Bounds on ground-state correlations in the Hubbard model on a two-dimensional net with 14-rings and four sites per cell at n = 1

Spin-½ electrons move on an infinite two-dimensional lattice with sites A, B, C and D in each cell. Each cell's bonds, with the far end's cell offset in brackets, are of four types:
  α: A–C, C–A(1,1)
  β: A–D
  γ: B–D
  δ: B–B(1,0)
Coordination numbers are 3 for A and B, and 2 for C and D.

  H = −Σ_bonds t T_ij + Σ_sites (U/2) q_i²,

with T_ij = Σ_σ (c†_iσ c_jσ + h.c.) and q_i = n_i − 1. Here t = 1 and U = 16. There is n = 1 electron per site, and e is the ground-state energy per site. What can be proved about ⟨q(D00)²⟩ and ⟨T(B00,D00)⟩ and about other local means, in any ground state averaged over the translations and point symmetries of H? Sites are named by position, so B10 is site B of cell (1,0).

Bounds and proved ranges are rounded outwards (lower ends down, upper ends up). Percentages and ratios come from the printed numbers.

Averaging also over spin rotations and the particle–hole symmetry changes none of the means bounded here. The state's expectation values (moments) have the given density, and obey four more kinds of constraint. Minimizing and maximizing a mean over all symmetric moments that do so is a semidefinite program, whose dual certifies the range.

Positivity: ⟨O†O⟩ ≥ 0 for every O on one bond, and for all linear combinations of the following. Operators are taken from windows: those of radius 0 to 3, counted in bonds, around the site D00 hold 1, 3, 7 and 13 sites. The largest supplies c_i; b_i. That of radius 2 supplies S_i; {n_i, n_i²}; c_i c_i; c†_i c_j; c_i c_j; q_i c_j; S_i c_j; c†_i c_j c_j; S_i S_j; c†_i c_j c_k. Here a pair i, j is a bond; a triple i, j, k is any three connected sites; b_iσ = (2n_i,−σ − 1)c_iσ; S is the spin. Adjoints and all spin components are included. Positivity is also imposed for all O on the sites A00 B00 D00, A00 C00 D00, B00 D00 B10, A00 C00 A11, C00 A11 C11 and B00 B10 B20. These involve 792 moments and give e ≥ −0.2194.

Energy: a ground state lies below every trial state. Uncorrelated sites, filled at random so as to minimize just the on-site terms, have energy 0. A Hartree–Fock state in a doubled cell (local spins up to 0.49, hardly any net spin) gives e ≤ −0.1552. Separate strips holding 14/15 of the bonds, in matrix-product states of bond dimension 120, give e ≤ −0.1840. So the moments' energy is held below −0.1840.

Stationarity: ⟨[H, O]⟩ = 0 for every number-conserving O. A search among O of low degree gave 41 independent equations with no new moments, raising the bound to −0.2170. Of six simple examples, the three most violated without stationarity follow. We write P_ij = c†_i↑ c†_i↓ c_j↓ c_j↑ + h.c., X_ij = Σ_σ (c†_iσ c_jσ + h.c.)(n_i,−σ − ½), Y_ij = Σ_σ (c†_iσ c_jσ + h.c.)(n_i,−σ − n_j,−σ)², S_ij = ½ c†_i σ c_j + h.c. (σ being the Pauli matrices) and R_kij = c†_k↑ c†_k↓ (c_i↓ c_j↑ + c_j↓ c_i↑) + h.c.
O = Σ_σ (n_i,−σ − ½) c†_iσ c_jσ − h.c., with i = D00, j = B00, gives after merging equivalent terms
  −1 + 2⟨q(D00)²⟩ − ⟨q(B00) q(D00)⟩ + 4⟨S(B00)·S(D00)⟩ + 2⟨P(B00,D00)⟩ + 8⟨Y(B00,D00)⟩ + 2⟨X(D00,B10)⟩ − 0.5⟨q(D00) T(A00,B00)⟩ + 2⟨S(D00)·S(A00,B00)⟩ + ⟨R(D00,A00,B00)⟩ = 0.
Without stationarity, the moments found at the lowest and highest ⟨q(D00)²⟩ make it −1.56 and 1.74.
O = Σ_σ (n_i,−σ − ½) c†_iσ c_jσ − h.c., with i = D00, j = A00, gives after merging equivalent terms
  −1 + 2⟨q(D00)²⟩ − ⟨q(A00) q(D00)⟩ + 4⟨S(A00)·S(D00)⟩ + 2⟨P(A00,D00)⟩ + 8⟨Y(A00,D00)⟩ + 2⟨X(D00,C00)⟩ − 0.5⟨q(D00) T(A00,B00)⟩ + 2⟨S(D00)·S(A00,B00)⟩ + ⟨R(D00,A00,B00)⟩ = 0.
Without stationarity, the moments found at the lowest and highest ⟨q(D00)²⟩ make it −1.26 and 1.56.
O = Σ_σ (n_i,−σ − ½) c†_iσ c_jσ − h.c., with i = B00, j = D00, gives after merging equivalent terms
  −1 + 2⟨q(B00)²⟩ + ⟨X(B00,A00)⟩ − ⟨q(B00) q(D00)⟩ + 4⟨S(B00)·S(D00)⟩ + 2⟨P(B00,D00)⟩ + 8⟨Y(B00,D00)⟩ − ⟨q(B00) T(D00,B10)⟩ + 4⟨S(B00)·S(D00,B10)⟩ + 2⟨R(B00,D00,B10)⟩ = 0.
Without stationarity, the moments found at the lowest and highest ⟨q(D00)²⟩ make it −1.44 and 1.40.

Stability: the state is a ground state of H − μN for some chemical potential μ, so ⟨O†[H − μN, O]⟩ ≥ 0. This is imposed for linear combinations of one-site operators from the window of radius 2. Particle–hole symmetry allows μ = 0, so they may add or remove particles. For Hermitian O it is the sum rule ⟨[O, [H, O]]⟩ ≥ 0:
  O = q(D00) gives ⟨T(A00,D00)⟩ + ⟨T(B00,D00)⟩ ≥ 0.

The table has the proved ranges as constraints are added, and then as some are weakened again.
constraints | ⟨q(D00)²⟩ | ⟨T(B00,D00)⟩ | seconds
single bonds and energy | 0.0000 to 0.3334 | −1.066 to 1.836 | <0.1
positivity and energy | 0.0027 to 0.0618 | 0.030 to 0.762 | 4
+ stationarity | 0.0090 to 0.0398 | 0.057 to 0.501 | 4
+ stability | 0.0090 to 0.0349 | 0.057 to 0.501 | 4
all four, with the mean-field ceiling −0.1552 | 0.0023 to 0.0375 | −0.009 to 0.514 | 5
no energy ceiling | 0.0000 to 0.0390 | −0.015 to 0.517 | 5
no energy ceiling and no stability | 0.0000 to 1.0000 | −1.008 to 1.008 | 3
For ⟨q(D00)²⟩, stationarity narrows the range by 48%, and stability then narrows it by 16%. With no ceiling it is 1.5 times as wide, and there stability cuts 96% of the range. For ⟨T(B00,D00)⟩, stationarity narrows the range by 39%. With no ceiling it is 1.2 times as wide, and there stability cuts 74% of the range.

With all constraints, the proved ranges are these, beside uncertified values.
mean | bonds apart | proved range | best trial state | mean field
⟨q(D00)²⟩ | 0 | 0.0090 to 0.0349 | 0.0203 | 0.0154
⟨q(C00)²⟩ | 0 | 0.010 to 0.043 | 0.019 | 0.015
⟨q(A00)²⟩ | 0 | 0.021 to 0.050 | 0.027 | 0.023
⟨q(B00)²⟩ | 0 | 0.014 to 0.056 | 0.022 | 0.023
⟨T(B00,D00)⟩ | 1 | 0.057 to 0.501 | 0.368 | 0.247
⟨T(B00,B10)⟩ | 1 | 0.025 to 0.452 | 0.183 | 0.246
⟨T(A00,D00)⟩ | 1 | 0.018 to 0.479 | 0.289 | 0.247
⟨T(A00,C00)⟩ | 1 | 0.176 to 0.432 | 0.302 | 0.247
⟨S(B00)·S(D00)⟩ | 1 | −0.731 to 0.160 | −0.498 | −0.246
⟨S(A00)·S(C00)⟩ | 1 | −0.487 to −0.080 | −0.372 | −0.246
⟨S(A00)·S(D00)⟩ | 1 | −0.693 to 0.218 | −0.335 | −0.246
⟨S(B00)·S(B10)⟩ | 1 | −0.486 to 0.197 | −0.207 | −0.244
⟨q(A00) q(D00)⟩ | 1 | −0.019 to 0.001 | −0.009 | −0.008
⟨q(A00) q(C00)⟩ | 1 | −0.021 to −0.002 | −0.009 | −0.008
⟨q(B00) q(D00)⟩ | 1 | −0.020 to 0.000 | −0.011 | −0.008
⟨q(B00) q(B10)⟩ | 1 | −0.025 to 0.006 | −0.005 | −0.008

The sign of the spin correlation is antiferromagnetic for ⟨S(A00)·S(C00)⟩, and left open for ⟨S(B00)·S(D00)⟩, ⟨S(A00)·S(D00)⟩ and ⟨S(B00)·S(B10)⟩. The ranges exclude none of the mean-field values. The energy itself is known to 18% of the 0.1840 gained over the uncorrelated sites: −0.2170 ≤ e ≤ −0.1840.